Rabi model with a Kerr term: which of two sectors lies lower

A doublet (σz = ±1, σ₊ = σ₋† = |↑⟩⟨↓|) couples to an untruncated oscillator a. In units of a's quantum,
H = a†a + 0.25σz + 0.02a†²a² + 1.5(a + a†)(σ₊ + σ₋).
E₁ is the lowest energy among the states that H connects to |0,↓⟩ (no quanta), and E₂ the same for |0,↑⟩. Enclose E₂ − E₁.

Bounds are rounded outwards (lower ones down, upper ones up), and pivots are rounded down. Gaps come from the printed numbers.

First sector. aσ₊ annihilates |0,↓⟩, and a†σ₊ and a†σ₋ alternately generate |0,↓⟩, |1,↑⟩, |2,↓⟩, |3,↑⟩, |4,↓⟩, …. In this chain d(n) = ⟨n|H|n⟩ and β(n) = ⟨n−1|H|n⟩², counting sites from 0.
|2j,↓⟩: d(2j) = 2j − 0.25 + 0.02(2j)(2j−1) = 0.08j² + 1.96j − 0.25, β(2j) = 2.25(2j).
|2j+1,↑⟩: d(2j+1) = (2j+1) + 0.25 + 0.02(2j+1)(2j) = 0.08j² + 2.04j + 1.25, β(2j+1) = 2.25(2j+1).
Thus d = −0.25, 1.25, 1.79, 3.37, 3.99, 5.65, 6.35, 8.09, … and β = 0, 2.25, 4.5, 6.75, 9, 11.25, 13.5, 15.75, ….

Second sector. aσ₋ annihilates |0,↑⟩, and a†σ₋ and a†σ₊ alternately generate |0,↑⟩, |1,↓⟩, |2,↑⟩, |3,↓⟩, |4,↑⟩, ….
|2j,↑⟩: d(2j) = 2j + 0.25 + 0.02(2j)(2j−1) = 0.08j² + 1.96j + 0.25, β(2j) = 2.25(2j).
|2j+1,↓⟩: d(2j+1) = (2j+1) − 0.25 + 0.02(2j+1)(2j) = 0.08j² + 2.04j + 0.75, β(2j+1) = 2.25(2j+1).
Thus d = 0.25, 0.75, 2.29, 2.87, 4.49, 5.15, 6.85, 7.59, … and β = 0, 2.25, 4.5, 6.75, 9, 11.25, 13.5, 15.75, ….

In the first sector, ψ = (73, −94, 100, −76, 54, −31, 17, −8, 4, −1) has Σψ² = 34188 and Σdψ² = −1332.25 + 11045 + 17900 + 19465.12 + 11634.84 + 5429.65 + 1835.15 + 517.76 + 141.92 + 10.69 = 66647.88, and the links subtract 2(6862√2.25 + 9400√4.5 + 7600√6.75 + 4104√9 + 1674√11.25 + 527√13.5 + 136√15.75 + 32√18 + 4√20.25) ≥ 141070.7, so ⟨H⟩ ≤ (66647.88 − 141070.7)/34188 ≤ −2.1768. For any weight q > 0, a link can lower the energy by at most qψ(n)² + (β/q)ψ(n−1)², by a completed square. So H ≥ diag R, with R(n) = d(n) − q(n) − β(n+1)/q(n+1) and q(0) = 0. In the second sector, q(2j) = 2j and q(2j+1) = 2j+1 give
R(2j) = 0.08j² + 1.96j + 0.25 − 2j − 2.25 = 0.08j² − 0.04j − 2,
R(2j+1) = 0.08j² + 2.04j + 0.75 − (2j+1) − 2.25 = 0.08j² + 0.04j − 2.5.
Beyond site 9, R(n) ≥ R(11) = −0.3 ≥ x = −2.1695, so there the pivots of H − x, eliminated inwards by p(n) = d(n) − x − β(n+1)/p(n+1), are at least q(n). From q(10) = 10, rounding down:
p(9): 12.3595 − 22.5/10 → 10.1095
p(8): 11.5395 − 20.25/10.1095 → 9.5364
p(7): 9.7595 − 18/9.5364 → 7.8719
p(6): 9.0195 − 15.75/7.8719 → 7.0187
p(5): 7.3195 − 13.5/7.0187 → 5.396
p(4): 6.6595 − 11.25/5.396 → 4.5746
p(3): 5.0395 − 9/4.5746 → 3.0721
p(2): 4.4595 − 6.75/3.0721 → 2.2623
p(1): 2.9195 − 4.5/2.2623 → 0.9303
p(0): 2.4195 − 2.25/0.9303 → 0.0009
All are positive, so E₂ ≥ −2.1695 > −2.1768 ≥ E₁.

Conversely, for E₂, ψ = (124, −200, 188, −159, 104, −65, 34, −17, 7, −3) has Σψ² = 132545 and Σdψ² = 3844 + 30000 + 80937.76 + 72556.47 + 48563.84 + 21758.75 + 7918.6 + 2193.51 + 459.13 + 91.71 = 268323.77, and the links subtract 2(24800√2.25 + 37600√4.5 + 29892√6.75 + 16536√9 + 6760√11.25 + 2210√13.5 + 578√15.75 + 119√18 + 21√20.25) ≥ 555836, so ⟨H⟩ ≤ (268323.77 − 555836)/132545 ≤ −2.1691. For E₁, q(2j) = 2j and q(2j+1) = 2j+1 give
R(2j) = 0.08j² + 1.96j − 0.25 − 2j − 2.25 = 0.08j² − 0.04j − 2.5,
R(2j+1) = 0.08j² + 2.04j + 1.25 − (2j+1) − 2.25 = 0.08j² + 0.04j − 2.
Beyond site 9, R(n) ≥ R(10) = −0.7 ≥ x = −2.1772, and from q(10) = 10:
p(9): 12.8672 − 22.5/10 → 10.6172
p(8): 11.0472 − 20.25/10.6172 → 9.1399
p(7): 10.2672 − 18/9.1399 → 8.2978
p(6): 8.5272 − 15.75/8.2978 → 6.6291
p(5): 7.8272 − 13.5/6.6291 → 5.7907
p(4): 6.1672 − 11.25/5.7907 → 4.2244
p(3): 5.5472 − 9/4.2244 → 3.4167
p(2): 3.9672 − 6.75/3.4167 → 1.9916
p(1): 3.4272 − 4.5/1.9916 → 1.1677
p(0): 1.9272 − 2.25/1.1677 → 0.0003
Hence 0.0073 ≤ E₂ − E₁ ≤ −2.1691 + 2.1772 = 0.0081.

With more digits, and the two gaps' sum relative to the splitting of about 0.00778:
last site kept | E₁ | E₂ | both gaps/splitting | decided | time
1 | [−2.46, −1.17] | [−2.38, −1.02] | 341 | no | 6 ms
3 | [−2.26, −1.92] | [−2.24, −1.90] | 87 | no | 8 ms
6 | [−2.181, −2.165] | [−2.172, −2.157] | 4.0 | no | 10 ms
9 | [−2.17714, −2.17699] | [−2.16937, −2.16921] | 0.040 | yes | 10 ms
12 | [−2.17710852, −2.17710814] | [−2.16932616, −2.16932577] | 9.9e-5 | yes | 10 ms
So 0.00778198 ≤ E₂ − E₁ ≤ 0.00778275 from the last row, against 0.5 without the coupling. The last row's upper states have ⟨a†a⟩ ≈ 1.90 and ⟨σz⟩ ≈ −0.086, against ⟨a†a⟩ ≈ 1.96 and ⟨σz⟩ ≈ −0.053 (uncertified).

With the couplings scaled by λ:
λ | E₂ − E₁
0.25 | [0.362, 0.363]
0.5 | [0.162, 0.163]
0.75 | [0.0448, 0.0449]
1 | [0.00778, 0.00779]
1.25 | [0.000913, 0.000914]
1.5 | [0.0000766, 0.0000767]
2 | [0.000000220, 0.000000222]